Certified bond orders and charges of a C₈H₈ dianion with one triangle in the Hubbard model

The neutral parent is C₈H₈, with the SMILES [CH2]C(=C)C1=C([CH2])C1=C. Its eight carbons, numbered in that order, have one π orbital each, and the eight bonds are 1–2–3, 4–5–6, 7–8, 2–4, 4–7 and 5–7. The Hamiltonian is H = −t Σ hᵢⱼ + U Σ nᵢ↑nᵢ↓, where hᵢⱼ = Σσ (c†ᵢσ cⱼσ + h.c.) hops along a bond. Here t = 1 and U = 1, so energies are in units of t.

Consider the lowest state of this finite lattice model with 10 π electrons and total spin S = Sᶻ = 0, or the equal mixture if there are several. We bound its expectation values of 12 local operators X, such as h₅₆, n₁, n₅↑n₅↓ and S₅·S₆. A bond's order is ⟨hᵢⱼ⟩/2.

Bounds are rounded outwards (lower ones down, upper ones up). Ratios and percentages come from the printed numbers.

The Hückel levels are −2.473, −1.463, −0.618, 0 (twice), 1, 1.618 and 1.935, so 10 free electrons close a shell below a gap of 1.000. A Lanczos vector of spin 0 over 3136 determinants shows that the lowest singlet has ⟨H⟩ ≤ −5.9900, against −5.8720 for the best determinant found, a correlation energy of 0.1180. So that singlet's ⟨X⟩ lies between the least and greatest values over all moments that obey its ceiling on ⟨H⟩, make ⟨A†B⟩ a positive semidefinite matrix, and have ⟨A†Z⟩ = 0 for Z = Σnᵢ − 10 and the total Sᶻ and S⁺. They are also invariant under spin rotations and the four permutations of the atoms that preserve H. A and B run over 1, cᵢσ, nᵢ, nᵢ↑nᵢ↓, cᵢ↑cᵢ↓ and the spins Sᵢ and the families below, together with adjoints, spin-rotated images and i ↔ j.

level | added | moments | ⟨H⟩ ≥ | room under the ceiling | room/correlation energy | seconds for all X
1 | nᵢ↓cᵢ↑ on the 8 atoms | 144 | −6.0422 | 0.0522 | 44% | 2.8
2 | Sᶻᵢcⱼ↑ + S⁻ᵢcⱼ↓ on the 8 bonds; Sᶻᵢcₖ↑ + S⁻ᵢcₖ↓ on the 9 pairs i, k two bonds apart | 462 | −6.0001 | 0.0101 | 8.6% | 13
3 | nᵢcⱼ↑ on the 8 bonds; c†ⱼ↓cᵢ↑cᵢ↓ on the 8 bonds; c†ᵢσ cⱼσ′ and cᵢσ cⱼσ′ on the 8 bonds | 994 | −5.9920 | 0.0020 | 1.7% | 65
4 | stationarity conditions, ⟨[H, A†B]⟩ = 0, true of any eigenstate, for A and B of the form cᵢ↑ or nᵢ↓cᵢ↑ | 994 | −5.9917 | 0.0017 | 1.4% | 61

Each end of each interval on ⟨X⟩ has its own verified certificate.

X | free electrons | level 1 | level 2 | level 3 | level 4 | symmetry-averaged trial state
h₁₂ | 1.265 | [1.11, 1.34] | [1.199, 1.294] | [1.2314, 1.2725] | [1.2501, 1.2564] | 1.2535
h₂₄ | 0.836 | [0.56, 1.10] | [0.70, 0.95] | [0.7695, 0.8726] | [0.8134, 0.8258] | 0.8197
h₄₅ | 0.998 | [0.76, 1.09] | [0.873, 1.009] | [0.9137, 0.9731] | [0.9393, 0.9489] | 0.9443
h₅₆ | 1.501 | [1.36, 1.65] | [1.461, 1.582] | [1.4989, 1.5516] | [1.5227, 1.5296] | 1.5266
h₅₇ | 0.741 | [0.43, 0.97] | [0.58, 0.82] | [0.6495, 0.7499] | [0.6925, 0.7045] | 0.6987
h₅₆ − h₅₇ | 0.760 | [0.44, 1.15] | [0.66, 0.98] | [0.7578, 0.8928] | [0.8205, 0.8347] | 0.8279
n₁ | 1.552 | [1.37, 1.62] | [1.460, 1.552] | [1.4866, 1.5265] | [1.5037, 1.5091] | 1.5066
n₅ | 0.923 | [0.89, 1.14] | [0.948, 1.050] | [0.9745, 1.0193] | [0.9949, 0.9983] | 0.9964
n₁↑n₁↓ | 0.602 | [0.41, 0.64] | [0.499, 0.584] | [0.5240, 0.5608] | [0.5394, 0.5457] | 0.5428
n₅↑n₅↓ | 0.213 | [0.153, 0.295] | [0.190, 0.248] | [0.2066, 0.2319] | [0.2178, 0.2207] | 0.2193
S₅·S₆ | −0.211 | [−0.48, 0.48] | [−0.296, −0.235] | [−0.2789, −0.2529] | [−0.2680, −0.2635] | −0.2659
S₅·S₇ | −0.051 | [−0.49, 0.49] | [−0.083, −0.020] | [−0.0620, −0.0364] | [−0.0558, −0.0412] | −0.0486

Level 1 proves that bond 5–6 has a higher order than 5–7 and that atom 1 has a negative π charge. Level 2 proves that the interaction lowers ⟨S₅·S₆⟩. Subtracting level 4's intervals of h₅₆ and h₅₇ would give [0.8182, 0.8371], 1.33 times as wide as bounding the difference itself. Stationarity narrows the intervals by 43% for S₅·S₇ up to 92% for n₅.

A worse trial state raises the ceiling. At level 3 the interval for h₅₇ then grows like this:

ceiling raised by | room | interval | width/√room
0 | 0.0020 | [0.6495, 0.7499] | 2.2
0.002 | 0.0040 | [0.6281, 0.7708] | 2.3
0.006 | 0.0080 | [0.5978, 0.8002] | 2.3
0.03 | 0.0320 | [0.4938, 0.8989] | 2.3

From the first row to the third, the width goes as the room to the power 0.51, near the ½ expected if the least energy at fixed ⟨X⟩ is quadratic in ⟨X⟩.